Electron capture from Li²⁺ (n = 3) into Si¹³⁺ (n = 11)

An electron in ℝ³ has H = −½Δ − 14/r_A − 3/r_B in atomic units, with A and B fixed R apart. In ξ = (r_A+r_B)/R and η = (r_B−r_A)/R, the level 12oπ of SiLi¹⁶⁺ has axial angular momentum m = 1, no node in ξ and 10 nodes in η, and 13qπ has one more in η (the names are those of the united atom). How close do their energies E come for 25 ≤ R ≤ 40?

Bounds are rounded outwards (lower ones down, upper ones up). Percentages and the tables' bounds on the gap come from the printed numbers.

A's n = 11 parabolic state with n₁ = 0, n₂ = 9 has E ≈ −98/121 − 3/R − 891/(28R²) − 338.9/R³, and B's n = 3 state with n₂ = 1 has E ≈ −1/2 − 14/R − 21/R² + 14/R³. To order 1/R these uncertified curves meet at 11/(75/242) = 35.5, and with all their terms at 33.4. Their combinations have 9 + 1 = 10 or 11 nodes in η.

With E = −2p²/R², 2r_Ar_B(H−E) is the sum of X = −∂(ξ²−1)∂ + 1/(ξ²−1) + p²(ξ²−1) − 17Rξ on ξ > 1 and Y = −∂(1−η²)∂ + 1/(1−η²) + p²(1−η²) − 11Rη on |η| < 1. Both levels use X's lowest eigenvalue α, with Y's eleventh or twelfth β. Those never coincide, so 12oπ and 13qπ can't cross. As α + β grows with p and vanishes at a level, the level is above a trial energy exactly when α + β > 0 there. On Laguerre and Legendre series, X and Y are diagonal plus a sum of squares. Dropping the squares beyond a cut gives exact floors under α and β, and zeroing the coefficients beyond it gives ceilings.
At R = 32.989 and p = 22.68, 12oπ has α ≤ −496.12 and β ≤ 496.11, so α + β ≤ −0.01, and 13qπ has α ≥ −496.13 and β ≥ 496.14, so α + β ≥ 0.01. In Y, 514.4(1−η²) − 362.9η crests at η = −0.35 with the value 578.4, 82.3 above 12oπ's β ≈ 496.1, so the electron has to tunnel from B to A.

At 32.989, cuts at N Laguerre and L Legendre terms give:
N | L | 12oπ | 13qπ | apart by at least | time
2 | 24 | [−1.62, −0.94] | [−1.57, −0.86] | overlap | 20 ms
3 | 27 | [−1.14, −0.94] | [−0.97, −0.91] | overlap | 20 ms
3 | 30 | [−0.962, −0.945] | [−0.947, −0.941] | overlap | 30 ms
3 | 33 | [−0.9464, −0.9453] | [−0.9463, −0.9451] | overlap | 30 ms
4 | 36 | [−0.945373, −0.945360] | [−0.945264, −0.945251] | 0.000096 | 30 ms
5 | 39 | [−0.945363, −0.945361] | [−0.945254, −0.945252] | 0.000107 | 30 ms

From 25 to 40 the two trade places. The last column has each one's probability (uncertified) of being on B's side of the crest in Y's potential.
R | 12oπ | 13qπ | gap ≤ | on B
25 | [−1.101, −1.100] | [−1.029, −1.028] | 0.073 | 0.98, 0.07
32.95 | [−0.94588, −0.94587] | [−0.94555, −0.94554] | 0.00034 | 0.97, 0.03
32.98 | [−0.94547, −0.94546] | [−0.94534, −0.94533] | 0.00014 | 0.76, 0.24
32.989 | [−0.9453620, −0.9453619] | [−0.9452530, −0.9452529] | 0.000110 | 0.48, 0.52
33 | [−0.94527, −0.94526] | [−0.94513, −0.94512] | 0.00015 | 0.18, 0.82
33.02 | [−0.94513, −0.94512] | [−0.94486, −0.94485] | 0.00028 | 0.04, 0.96
40 | [−0.913, −0.912] | [−0.864, −0.863] | 0.050 | <0.01, >0.99

A table says nothing between its rows, but the product RE falls as R grows, by the virial theorem. So on a stretch [x, y] the gap is at least (y × 13qπ's floor at y − x × 12oπ's ceiling at x)/y. For instance,
on [38, 40], (38×0.919 − 40×0.864)/40 ≥ 0.00905;
on [36.6, 38], (36.6×0.926 − 38×0.884)/38 ≥ 0.00788;
on [35.6, 36.6], (35.6×0.93 − 36.6×0.9)/36.6 ≥ 0.00459;
on [32.9895, 32.9912], (32.9895×0.945356 − 32.9912×0.94523)/32.9912 ≥ 7.72×10⁻⁵;
on [32.9879, 32.9895], (32.9879×0.945373 − 32.9895×0.945248)/32.9895 ≥ 7.91×10⁻⁵;
on [32.9862, 32.9879], (32.9862×0.945391 − 32.9879×0.945265)/32.9879 ≥ 7.72×10⁻⁵;
on [26.9, 28.7], (26.9×1.053 − 28.7×0.98)/28.7 ≥ 0.00695;
on [25, 26.9], (25×1.1 − 26.9×1.001)/26.9 ≥ 0.0213.
52 stretches prove a gap of at least 7.00×10⁻⁵, 78 stretches (3.2 s) prove 0.000100, and 130 stretches (5.4 s) prove 0.000107. So the least gap is in [0.000107, 0.000110], which fixes it to 2.8%; its top end is 0.022% of Li²⁺'s n = 3 binding energy.

The slopes of the two series differ by 11/R² − 21.6/R³ − 1059/R⁴ = 0.00861 at R = 33.0. With that, Landau–Zener theory (no bound) gives even odds of capture in one passage at the radial speed π(0.000110)²/(2 ln 2 × 0.00861) = 3.2×10⁻⁶.